Ising dimerized zigzag chain, with J₁, J₂, J₃, J₄, J₅ and h

Each cell of an infinite dimerized zigzag chain has spins a and b, each ±1. A prime marks a spin of the previous cell. The energy is the sum over cells of w = J₁ab + J₂ab′ + J₃(aa′ + bb′) + J₄ba′ + J₅(abb′ + aa′b′) − h(a + b). Bound the least energy per cell, E₀, over all sequences, for (J₁, J₂, J₃, J₄, J₅, h) = (3, −3, 2, 2, 1, 5), (2, −5, 1, 4, 1, 3) and (2, 2, 2, −1, 2, 5).

Write a cell (a, b) as U = ++, X = +−, Y = −+ or D = −−. A sequence is a walk v → v′ on 4 states, the last cell, and w(x) is the cost of appending x. For any function u, u(v′) − u(v) telescopes, so E₀ ≥ min [w + u(v′) − u(v)] over all steps. Any cycle's mean cost is an upper bound, and the best u reaches the minimum mean cycle.

For (3, −3, 2, 2, 1, 5), no step is cheaper than appending U to Y, so E₀ ≥ 3 − 3 − 2 − 10 = −12. Let fₖ(v) = min [w + fₖ₋₁(v′)], with f₀ = 0, be the least cost of k steps from v.

v | w(U) | w(X) | w(Y) | w(D) | f₁ | f₂ | f₃ | f₄
U | −2 | −8 | 0 | 10 | −8 | −14 | −26 | −34
X | −4 | 2 | −6 | 8 | −6 | −18 | −26 | −34
Y | −12 | −10 | 2 | 20 | −12 | −20 | −28 | −38
D | −10 | 4 | −8 | 14 | −10 | −20 | −28 | −36

Cutting the walk into free pieces of k steps gives E₀ ≥ min fₖ/k = −12, −10, −28/3, −19/2. Karp's algorithm finds the cycle (UXY), which gives E₀ ≤ −26/3, leaving gaps of 15%, 5.9%, 2.9%, 3.7%. Gaps are relative to the full range of the energy per cell, from the minimum to the maximum mean cycle, 68/3. Take u = min [fₖ + (26/3)k] over k = 0 to 4. Then no excess Δ = w + u(v′) − u(v) + 26/3 is negative:

v | u | Δ(U) | Δ(X) | Δ(Y) | Δ(D)
U | 0 | 20/3 | 0 | 16/3 | 16
X | −2/3 | 16/3 | 32/3 | 0 | 44/3
Y | −10/3 | 0 | 4/3 | 32/3 | 88/3
D | −8/3 | 4/3 | 44/3 | 0 | 68/3

Δ vanishes along Y → U → X → Y, which repeats (UXY), so E₀ = (3J₂ + 2J₅ − J₁ − 2J₃ − J₄ − 2h)/3 = −26/3. No other cycle ties. A cheapest fault, …(UXY) XY (UXY)…, pays 4/3 on Y → X. Now vary J₅ alone. As E₀ is concave, certificates at the crossings and limits (not shown) prove the whole table.

a ground state | E₀ | range
(U) | 2J₅ − 4 | J₅ ≤ −4
(UXY) | (2J₅ − 28)/3 | −4 ≤ J₅ ≤ 2
(XY) | −8 | 2 ≤ J₅ ≤ 8/3
(UYX) | (−8 − 6J₅)/3 | J₅ ≥ 8/3

For (2, −5, 1, 4, 1, 3), no step is cheaper than appending U to Y, so E₀ ≥ 2 − 5 − 4 − 6 = −13.

v | w(U) | w(X) | w(Y) | w(D) | f₁ | f₂ | f₃ | f₄
U | −1 | −11 | 5 | 7 | −11 | −14 | −27 | −38
X | 3 | 1 | −3 | −1 | −3 | −16 | −27 | −36
Y | −13 | −7 | 1 | 19 | −13 | −24 | −27 | −40
D | −5 | 9 | −11 | 7 | −11 | −24 | −35 | −38

So E₀ ≥ min fₖ/k = −13, −12, −35/3, −10. Karp's algorithm finds the cycle (UXY), which gives E₀ ≤ −9, leaving gaps of 22%, 17%, 15%, 5.6%. Gaps are relative to the full range, 18. Take u = min [fₖ + 9k] over k = 0 to 4. Then no excess Δ = w + u(v′) − u(v) + 9 is negative:

v | u | Δ(U) | Δ(X) | Δ(Y) | Δ(D)
U | −2 | 8 | 0 | 10 | 10
X | 0 | 10 | 10 | 0 | 0
Y | −6 | 0 | 8 | 10 | 26
D | −8 | 10 | 26 | 0 | 16

Δ vanishes along Y → U → X → Y, which repeats (UXY), so E₀ = (3J₂ + 2J₅ − J₁ − 2J₃ − J₄ − 2h)/3 = −9. Other cycles, such as (UXDY), have no excess either. In all, 5 steps on 4 states lie on such cycles. The largest eigenvalue of their adjacency matrix is the root 1.2207 of x⁴ − x − 1, whose logarithm, 0.199, is the residual entropy per cell. Now vary J₅ alone.

a ground state | E₀ | range
(U) | 2J₅ − 3 | J₅ ≤ −5
(UXY) | (2J₅ − 29)/3 | −5 ≤ J₅ ≤ 1
(UXDY) | −9 | 1 ≤ J₅ ≤ 5
(XDY) | (−17 − 2J₅)/3 | 5 ≤ J₅ ≤ 6
(UYX) | (7 − 6J₅)/3 | J₅ ≥ 6

For (2, 2, 2, −1, 2, 5), no step is cheaper than appending U to X, so E₀ ≥ 2 − 2 − 1 − 4 − 10 = −15.

v | w(U) | w(X) | w(Y) | w(D) | f₁ | f₂ | f₃ | f₄
U | 1 | 1 | −9 | 7 | −9 | −18 | −33 | −42
X | −15 | 1 | −1 | 15 | −15 | −24 | −33 | −48
Y | −5 | −9 | 1 | 13 | −9 | −24 | −33 | −42
D | −13 | −1 | 1 | 13 | −13 | −22 | −31 | −46

So E₀ ≥ min fₖ/k = −15, −12, −11, −12. Karp's algorithm finds the cycle (UYX), which gives E₀ ≤ −11, leaving gaps of 17%, 4.2%, 0, 4.2%. Gaps are relative to the full range, 24. Take u = min [fₖ + 11k] over k = 0 to 4. Then no excess Δ = w + u(v′) − u(v) + 11 is negative:

v | u | Δ(U) | Δ(X) | Δ(Y) | Δ(D)
U | 0 | 12 | 8 | 0 | 16
X | −4 | 0 | 12 | 12 | 28
Y | −2 | 8 | 0 | 12 | 24
D | −2 | 0 | 8 | 12 | 24

Δ vanishes along X → U → Y → X, which repeats (UYX), so E₀ = (3J₄ − J₁ − J₂ − 2J₃ − 6J₅ − 2h)/3 = −11. No other cycle ties. A cheapest fault, …(UYX) UX (UYX)…, pays 8 on U → X. Now vary h ≥ 0 alone.

a ground state | E₀ | range
(UYX) | (−23 − 2h)/3 | 0 ≤ h ≤ 14
(U) | 11 − 2h | h ≥ 14